Two qubits with antisymmetric exchange, and one mode with anisotropic coupling

With Pauli matrices X, Y, Z and an untruncated oscillator a, in units of a's quantum,
H = 0.5(Z₁ + Z₂) + 0.5(X₁Z₂ − Z₁X₂) + a†a + [(0.5(X₁ − X₂) − 0.25i(Y₁ − Y₂))a† + h.c.].
Bound the ground energy E from below, by sums of squares and by constraints on the ground state's moments.

Bounds are rounded outwards (lower ones down, upper ones up). Gaps and percentages come from the printed numbers, unless stated otherwise.

H is real. A Ritz state with up to 10 quanta gives E ≤ −1.80608270, which is S ≈ 0.392 below the uncoupled level at −1.414. Dropping the square A†A with A = 0.5(X₁ − X₂) − 0.25i(Y₁ − Y₂) + a leaves −0.625 + 0.25(Z₁ + Z₂) + 0.5(X₁X₂ + X₁Z₂ − Z₁X₂) + 0.125Y₁Y₂, so E ≥ −1.9476, a gap of 0.36 S.

Any other squares A†A may be dropped too, if what remains acts on the qubits alone. Letting A combine a, a† and qubit operators of the same symmetry gives −1.8252, closing 86% of that gap. Further terms in A, the best pair first, with the runners-up in brackets:
Z₁a and Z₁a†: −1.8161, 93% closed (in their place, the pair with Z₂a would reach about −1.8161 and that with Z₁Z₂a −1.8180).
X₁a and X₁a†: −1.8075, 99% closed (in their place, the pair with iY₁a would reach about −1.8075 and that with X₂a −1.8130).
Z₂a and Z₂a†: −1.80690, 99% closed (in their place, the pair with X₁Z₂a would reach about −1.80696 and that with Z₁X₂a −1.80703).

Pruned and rounded, such a certificate is H = R + Σ Qᵢⱼvᵢ†vⱼ, with Q positive semidefinite and given by its lower triangle:
v = (X₁, iY₁, X₂, iY₂, iX₁Y₂, iY₁X₂, Y₁Y₂, a, a†),
Q = [0.346; −0.101, 0.07; −0.189, 0.074, 0.346; 0.074, −0.064, −0.101, 0.07; 0.064, 0.032, −0.166, −0.015, 0.183; 0.166, 0.015, −0.064, −0.032, 0.115, 0.183; 0.045, 0.051, −0.045, −0.051, 0.127, 0.127, 0.125; 0.461, −0.231, −0.461, 0.231, 0.068, 0.068, −0.062, 0.967; 0.039, 0.019, −0.039, −0.019, 0.068, 0.068, 0.062, 0, 0.033].
Expanding reproduces H's terms with oscillators, here up to adjoints:
X₁a: 0.461 + 0.039 = 0.5
iY₁a: 0.231 + 0.019 = 0.25
X₂a: −0.461 − 0.039 = −0.5
iY₂a: −0.231 − 0.019 = −0.25
a†a: 0.967 + 0.033 = 1
iX₁Y₂a: −0.068 + 0.068 = 0
iY₁X₂a: −0.068 + 0.068 = 0
Y₁Y₂a: −0.062 + 0.062 = 0
What remains is R = −1.356 + 0.03(X₁ − X₂) + 0.044(Z₁ + Z₂) + 0.378X₁X₂ + 0.168(X₁Z₂ − Z₁X₂) + 0.128Y₁Y₂ − 0.23Z₁Z₂, whose lowest eigenvalue gives E ≥ −1.854. This short version closes 66% of the first gap.

Allowing every A that is linear in the oscillator is the same as minimizing ⟨H⟩ over moments of degree 2 with all ⟨A†A⟩ ≥ 0, and gives −1.806153. An eigenstate also has ⟨[H, O]⟩ = 0, which that optimum violates. Of the most violated cases, these four gain most, with shares from unrounded bounds:
[H, X₂a] = 0.5 + 0.25Z₂ − 0.5X₁X₂ + 0.25iY₁X₂ − X₂a + iY₂a + iX₁Y₂a − 0.5(Z₂a² − Z₂a†a) has the mean −6.3e-4. Imposed alone, it closes under 1% of what is left.
[H, X₁a] = −0.5 − 0.25Z₁ + 0.5X₁X₂ − 0.25iX₁Y₂ − X₁a + iY₁a − iY₁X₂a + 0.5(Z₁a² − Z₁a†a) has the mean 6.3e-4. Imposed alone, it closes under 1% of what is left.
[H, X₁Z₂a] = −0.5Z₂ − 0.25(X₁X₂ + Z₁Z₂) + 0.5iX₁Y₂ − X₁Z₂a + iY₁Z₂a + 0.5(X₁X₂a² − X₁X₂a†a + Z₁Z₂a² − Z₁Z₂a†a) + i(X₁Y₂a² + X₁Y₂a†a) has the mean 6.6e-4. Imposed alone, it closes under 1% of what is left.
[H, Z₁X₂a] = 0.5Z₁ + 0.25(X₁X₂ + Z₁Z₂) − 0.5iY₁X₂ − Z₁X₂a + iZ₁Y₂a − 0.5(X₁X₂a² − X₁X₂a†a + Z₁Z₂a² − Z₁Z₂a†a) − i(Y₁X₂a² + Y₁X₂a†a) has the mean −6.6e-4. Imposed alone, it closes under 1% of what is left.
A ground state has ⟨O†[H, O]⟩ ≥ 0 as well, since O cannot lower its energy. One case limits the fourth moment:
O = a²: ⟨X₁a†²a − X₂a†²a − 0.5i(Y₁a†²a − Y₂a†²a) + 2a†²a²⟩ ≤ 0.

In the table O runs over the products whose commutator fits the degree, and ⟨Oᵢ†[H, Oⱼ]⟩ is a positive matrix. A row keeps the bound from a subset of its constraints if that came out higher.
constraints | moments | lower bound | gap/S | time
degree 2: squares | 51 | −1.806153 | 1.8e-4 | 10 ms
and [H, O] | 51 | −1.806117 | 8.8e-5 | 10 ms
and O†[H, O] | 51 | −1.806117 | 8.8e-5 | 30 ms
degree 4: squares alone | 125 | −1.806153 | 1.8e-4 | 50 ms
and O†[H, O] for O = a² | 125 | −1.806096 | 3.4e-5 | 30 ms
and [H, O] | 125 | −1.8060879 | 1.3e-5 | 40 ms
and O†[H, O] | 125 | −1.80608317* | 1.2e-6 | 0.1 s
*Proved, but the solver was too inaccurate to tell whether these constraints give more.
Squares of degree 4 alone gain nothing, as their quartic terms cannot cancel. The solver's residuals are bounded with the ground state's ‖aᵏψ‖ ≤ 1.5ᵏ, which follows from taking those powers for O. Maximizing ⟨H⟩ under the last row's constraints gives E ≤ −1.8060820 with no trial state.

With ⟨H⟩ held below the Ritz bound, the sixth row encloses these moments of the equal mixture of ground states:
moment | first row's optimum (uncertified) | proved
⟨Z₁⟩ | −0.601 | [−0.6017, −0.6016]
⟨Z₂⟩ | −0.601 | [−0.6017, −0.6016]
⟨X₁Z₂⟩ | −0.659 | [−0.6593, −0.6591]
⟨Z₁X₂⟩ | 0.659 | [0.6591, 0.6593]
⟨X₁a⟩ | −0.516 | [−0.5162, −0.5161]
⟨iY₁a⟩ | −0.011 | [−0.0109, −0.0108]
⟨X₂a⟩ | 0.516 | [0.5161, 0.5162]
⟨iY₂a⟩ | 0.011 | [0.0108, 0.0109]
⟨a²⟩ | 0.511 | [0.5107, 0.5108]